Lowest level of a polyomino of 19 squares with free and repulsive walls

· · · A · · ·
· B C D · · ·
· E F G · · ·
H I J K L M N
O · P Q R S ·

In the union of these 19 unit squares, a particle has the energy ∫|∇ψ|² + ∮αψ², so that ∂ψ/∂n + αψ = 0 on the boundary. Here α = 2 along the left of HO and the top of A; and α = 0 (free, or Neumann) on every other wall. Bound the lowest eigenvalue λ, in the continuum. Which shared edges matter most to the lower bound?

Bounds are rounded outwards (lower ones down, upper ones up). Gaps and losses come from the printed bounds.

A constant ψ gives λ ≤ (2×3)/19 = 6/19. Along a straight run of squares, the energy per unit probability is at least the lowest level of an interval with the same length and end coefficients.

direction | runs | length | α at the ends | level ≥
along x | A | 1 | 0, 0 | 0
along x | BCD, EFG | 3 | 0, 0 | 0
along x | HIJKLMN | 7 | 0, 2 | 0.0438
along x | O | 1 | 0, 2 | 1.1596
along x | PQRS | 4 | 0, 0 | 0
along y | ADGKQ | 5 | 0, 2 | 0.0816
along y | BEI | 3 | 0, 0 | 0
along y | CFJP | 4 | 0, 0 | 0
along y | HO, LR, MS | 2 | 0, 0 | 0
along y | N | 1 | 0, 0 | 0

No square's two runs are cheaper than B's, so slicing gives only λ ≥ 0.

From above, try a piecewise bilinear ψ with these corner values:

 ·  ·  ·  3  3  ·  ·  ·
 · 11 11  9  8  ·  ·  ·
 · 11 11 11 11  ·  ·  ·
 2  8 11 13 15 18 20 20
 2  5 12 15 16 18 19 20
 2  3 14 15 17 18 19  ·

Summed over A to S, ∫|∇ψ|² = (184 + 0 + 16 + 40 + 36 + 16 + 64 + 144 + 172 + 52 + 28 + 40 + 16 + 4 + 34 + 34 + 16 + 16 + 6)/6 = 153 and ∫ψ² = (1282 + 4356 + 3976 + 3442 + 3798 + 4768 + 5656 + 720 + 2998 + 5878 + 7846 + 10120 + 12664 + 14044 + 340 + 7072 + 8938 + 10720 + 12324)/36 = 6719/2. The integral of ψ² is 17 where α = 2. So λ ≤ 374/6719 ≤ 0.05567.

Hersch's method gives each shared edge its own number p, and adds p∫ψ² over that edge to the energy on one side and −p∫ψ² on the other, which changes nothing in total. Each square then separates into intervals with these Robin coefficients at their ends (α at walls), and λ is at least the lowest square's level. The table gives each interval's two coefficients and its ground state, with rounded constants and coordinates measured within the square, and adds up the exact levels, each rounded down.

square | x ends: ground state | y ends: ground state | level ≥
A | (0, 0): 1 | (−0.643, 2): sin(0.221(1−y) + 0.11) | 0.0488
B | (0, 0.02): cos(0.141x) | (0.028, 0): cos(0.167(1−y)) | 0.0198 + 0.0277 = 0.0475
C | (−0.02, 0.18): cos(0.385x + 0.052) | (−0.097, 0): cosh(0.317(1−y)) | 0.1484 − 0.1003 = 0.0481
D | (−0.18, 0): cosh(0.437(1−x)) | (−0.225, 0.643): cos(0.489y + 0.43) | −0.1914 + 0.2394 = 0.0480
E | (0, −0.113): cosh(0.343x) | (0.21, −0.028): cos(0.407y − 0.48) | −0.1174 + 0.1659 = 0.0485
F | (0.113, −0.073): cos(0.177x − 0.57) | (−0.073, 0.097): cos(0.130y + 0.51) | 0.0313 + 0.0167 = 0.0480
G | (0.073, 0): cos(0.267(1−x)) | (−0.203, 0.225): sinh(0.153(1−y) + 0.83) | 0.0712 − 0.0236 = 0.0476
H | (2, −0.932): sinh(0.770x + 0.41) | (0.826, 0): cos(0.801(1−y)) | −0.5929 + 0.6413 = 0.0484
I | (0.932, −0.311): sin(0.523x + 0.51) | (0, −0.21): cosh(0.475y) | 0.2734 − 0.2256 = 0.0478
J | (0.311, −0.107): cos(0.400x − 0.66) | (−0.169, 0.073): cosh(0.335(1−y) + 0.22) | 0.1597 − 0.1119 = 0.0478
K | (0.107, −0.172): cosh(0.292x + 0.38) | (−0.052, 0.203): cos(0.366y + 0.14) | −0.0853 + 0.1336 = 0.0483
L | (0.172, −0.083): cos(0.269x − 0.57) | (−0.024, 0): cosh(0.156(1−y)) | 0.0725 − 0.0242 = 0.0483
M | (0.083, −0.049): cos(0.172x − 0.45) | (0.019, 0): cos(0.137(1−y)) | 0.0295 + 0.0188 = 0.0483
N | (0.049, 0): cos(0.220(1−x)) | (0, 0): 1 | 0.0482
O | (2, 0): cos(1.08(1−x)) | (0, −0.826): cosh(1.05y) | 1.1596 − 1.1116 = 0.0480
P | (0, −0.108): cosh(0.335x) | (0, 0.169): cos(0.400y) | −0.1121 + 0.1598 = 0.0477
Q | (0.108, −0.1): sinh(0.0528x + 0.54) | (0, 0.052): cos(0.226y) | −0.0028 + 0.0511 = 0.0483
R | (0.1, −0.069): cos(0.154x − 0.57) | (0, 0.024): cos(0.154y) | 0.0238 + 0.0238 = 0.0476
S | (0.069, 0): cos(0.260(1−x)) | (0, −0.019): cosh(0.138y) | 0.0674 − 0.0192 = 0.0482

Hence λ ≥ 0.0475, set by B. Subdividing tightens this. Each row below uses the optimal p on its grid for the lower bound, and Rayleigh–Ritz with piecewise biquadratic functions for the upper one. Graded parts grow as 1:3:5:… from both ends.

parts per side | numbers p | functions | lower | upper | gap/upper | time
1 | 25 | 103 | 0.0481 | 0.0520 | 7.5% | 10 ms
2 equal | 126 | 357 | 0.0500 | 0.0516 | 3.1% | 20 ms
4 graded | 556 | 1321 | 0.05089 | 0.05137 | 0.93% | 60 ms
8 graded | 2328 | 5073 | 0.05120 | 0.05134 | 0.27% | 0.2 s
16 graded | 9520 | 19873 | 0.051291 | 0.051324 | 0.064% | 1.2 s

The undivided squares give 0.0481 with optimal p. Here one edge at a time is held at p = 0, a plain Neumann cut, and the others are re-optimized.

edge | size of its best p | λ ≥ | loss
M–N | 0.05 | 0 | 0.0481
H–I | 0.93 | 0.0228 | 0.0253
A–D | 0.64 | 0.0283 | 0.0198
I–J | 0.31 | 0.0410 | 0.0071
K–L | 0.17 | 0.0426 | 0.0055
G–K | 0.20 | 0.0430 | 0.0051
H–O | 0.83 | 0.0438 | 0.0043
D–G | 0.22 | 0.0442 | 0.0039
J–P | 0.17 | 0.0443 | 0.0038
E–I | 0.21 | 0.0455 | 0.0026
Q–R | 0.10 | 0.0460 | 0.0021
C–D | 0.18 | 0.0460 | 0.0021
P–Q | 0.11 | 0.0462 | 0.0019
L–M | 0.08 | 0.0463 | 0.0018

No other edge costs more than the last row. The largest p, 0.93 at H–I, isn't the most needed: its two squares hold 3.2% of the best trial state, and those of M–N hold 22%.